Barta's rule for the Hubbard model on a tetrahedron

The bonds ⟨ij⟩ are 1–2, 1–3, 1–4, 2–3, 2–4, 3–4. N electrons hop with amplitude −t, and a doubly occupied site costs U. Does Barta's rule, that E₀ ≥ min Hψ/ψ for positive ψ, apply to the lowest level E₀ of the sector named? Enclose that level.
  (a) N = 3; t = −1; U = 1; Sᶻ = 1/2; even under the site swap (1 2)(3 4) and even under the site swap (1 3)(2 4)
  (b) N = 3; t = −1; U = 3; Sᶻ = 1/2; even under the site swap (1 2)(3 4) and even under the site swap (1 3)(2 4)
  (c) N = 3; t = 1; U = 1; Sᶻ = 1/2; even under the site swap (1 2)(3 4) and odd under the site swap (1 3)(2 4)

Bounds are rounded outwards (lower ones down, upper ones up). Percentages come from the rounded numbers as printed.

(a) Label an empty site 0 and a full one 2, and order the creation operators by site, ↑ before ↓. A symmetry relabels them, and reordering gives a sign. The amplitudes (with their weights) are ψ₁ on 2↑00 (4), ψ₂ on 20↑0 (4), ψ₃ on 200↑ (4), ψ₄ on ↑↑↓0 (4), ψ₅ on ↑↓↑0 (4), ψ₆ on ↑↓0↑ (4). The weight w counts the configurations that share an amplitude, up to a sign. H is symmetric for the squared norm Σ wψ², and ⟨H⟩ = Σ wψ(Hψ)/Σ wψ². Now
  (Hψ)₁ = ψ₂ + ψ₃ − ψ₅ − ψ₆
  (Hψ)₂ = ψ₁ + ψ₃ + ψ₄ + ψ₆
  (Hψ)₃ = ψ₁ + ψ₂ − ψ₄ + ψ₅
  (Hψ)₄ = ψ₂ − ψ₃ − ψ₄ − ψ₅ + ψ₆
  (Hψ)₅ = −ψ₁ + ψ₃ − ψ₄ − ψ₅ + ψ₆
  (Hψ)₆ = −ψ₁ + ψ₂ + ψ₄ + ψ₅ − ψ₆
The rule needs every off-diagonal element of H to be negative or zero. Around ψ₂ → ψ₁ → ψ₃ → ψ₂ the elements are 1, 1, 1. An odd number are positive, and changing the signs of amplitudes keeps the elements' product. So they cannot all be made negative, and the rule does not apply.

For an upper bound, ψ = (0, 0, 0, 1, 1, −1) has Hψ = (0, 0, 0, −3, −3, 3) and ⟨H⟩ = (−12 − 12 − 12)/(4 + 4 + 4) = −3. Yet (1, 3, 2, 1, 1, 2) goes to (2, 6, 4, 1, 1, 2), from which the rule would give the false E₀ ≥ 1.

Making every off-diagonal element negative can only lower E₀, as replacing ψ by |ψ| shows, and then the rule holds. That matrix maps (7, 7, 7, 9, 9, 9) to (−32, −32, −32, −41, −41, −41), so E₀ ≥ −32/7 ≥ −4.5715. Completing squares keeps the signs:
  ⟨ψ|H + 3|ψ⟩ = 2(ψ₂ − ψ₃ + 2ψ₄ − ψ₅ + ψ₆)² + (4/3)(3ψ₁ + ψ₂ + ψ₃ − ψ₅ − ψ₆)² + (2/21)(5ψ₂ + 5ψ₃ + 7ψ₅ + 7ψ₆)² + (4/77)(11ψ₂ + 4ψ₃)² + (60/11)ψ₃² ≥ 0,
so E₀ ≥ −3. The bounds meet, so E₀ = −3.

(b) Now
  (Hψ)₁ = 2ψ₁ + ψ₂ + ψ₃ − ψ₅ − ψ₆
  (Hψ)₂ = ψ₁ + 2ψ₂ + ψ₃ + ψ₄ + ψ₆
  (Hψ)₃ = ψ₁ + ψ₂ + 2ψ₃ − ψ₄ + ψ₅
  (Hψ)₄ = ψ₂ − ψ₃ − ψ₄ − ψ₅ + ψ₆
  (Hψ)₅ = −ψ₁ + ψ₃ − ψ₄ − ψ₅ + ψ₆
  (Hψ)₆ = −ψ₁ + ψ₂ + ψ₄ + ψ₅ − ψ₆
Around ψ₂ → ψ₁ → ψ₃ → ψ₂ the elements are 1, 1, 1, so again the rule does not apply.

For an upper bound, ψ = (0, 0, 0, 1, 1, −1) has Hψ = (0, 0, 0, −3, −3, 3) and ⟨H⟩ = (−12 − 12 − 12)/(4 + 4 + 4) = −3. Yet (1, 3, 2, 1, 1, 2) goes to (4, 12, 8, 1, 1, 2), from which the rule would give the false E₀ ≥ 1.

With its off-diagonal elements made negative, H maps (1, 1, 1, 2, 2, 2) to (−4, −4, −4, −8, −8, −8), so E₀ ≥ −4. Better,
  ⟨ψ|H + 3|ψ⟩ = 2(ψ₂ − ψ₃ + 2ψ₄ − ψ₅ + ψ₆)² + (2/3)(−2ψ₁ + ψ₂ + ψ₃ + 3ψ₅ + 3ψ₆)² + (4/39)(13ψ₁ + 4ψ₂ + 4ψ₃)² + (12/221)(17ψ₂ + 4ψ₃)² + (252/17)ψ₃² ≥ 0,
so E₀ ≥ −3. The bounds meet, so E₀ = −3.

(c) Now
  (Hψ)₁ = 2ψ₁ − ψ₂ − ψ₃ + ψ₅ + ψ₆
  (Hψ)₂ = −ψ₁ − ψ₃ + ψ₄ − 2ψ₅ − ψ₆
  (Hψ)₃ = −ψ₁ − ψ₂ − ψ₄ − ψ₅ − 2ψ₆
  (Hψ)₄ = ψ₂ − ψ₃ + ψ₄ − ψ₅ + ψ₆
  (Hψ)₅ = ψ₁ − 2ψ₂ − ψ₃ − ψ₄ − ψ₅ − ψ₆
  (Hψ)₆ = ψ₁ − ψ₂ − 2ψ₃ + ψ₄ − ψ₅ − ψ₆
Around ψ₂ → ψ₁ → ψ₅ → ψ₂ the elements are −1, 1, −2, so again the rule does not apply.

For an upper bound, ψ = (0, 5, 5, 0, 6, 6) has Hψ = (2, −23, −23, 0, −27, −27) and ⟨H⟩ = (−460 − 460 − 648 − 648)/(100 + 100 + 144 + 144) = −277/61 ≤ −4.5409.

With its off-diagonal elements made negative, H maps (4, 7, 7, 5, 8, 8) to (−22, −40, −40, −25, −46, −46), so E₀ ≥ −23/4 = −5.75. Better,
  ⟨ψ|H + 5|ψ⟩ = (2/3)(ψ₂ − ψ₃ + 6ψ₄ − ψ₅ + ψ₆)² + (4/7)(7ψ₁ − ψ₂ − ψ₃ + ψ₅ + ψ₆)² + (2/3255)(−71ψ₂ − 43ψ₃ + 155ψ₅ − 41ψ₆)² + (304/1085)(−3ψ₂ − 4ψ₃ + 7ψ₆)² + (4/161)(23ψ₂ − 16ψ₃)² + (156/23)ψ₃² ≥ 0,
so E₀ ≥ −5.

Hence −5 ≤ E₀ ≤ −4.5409, a gap of 10% of the trial energy's depth below the best unsymmetrized configuration (at 0). Numerically (uncertified) E₀ ≈ −4.5460, so the lower bound has 99% of the slack.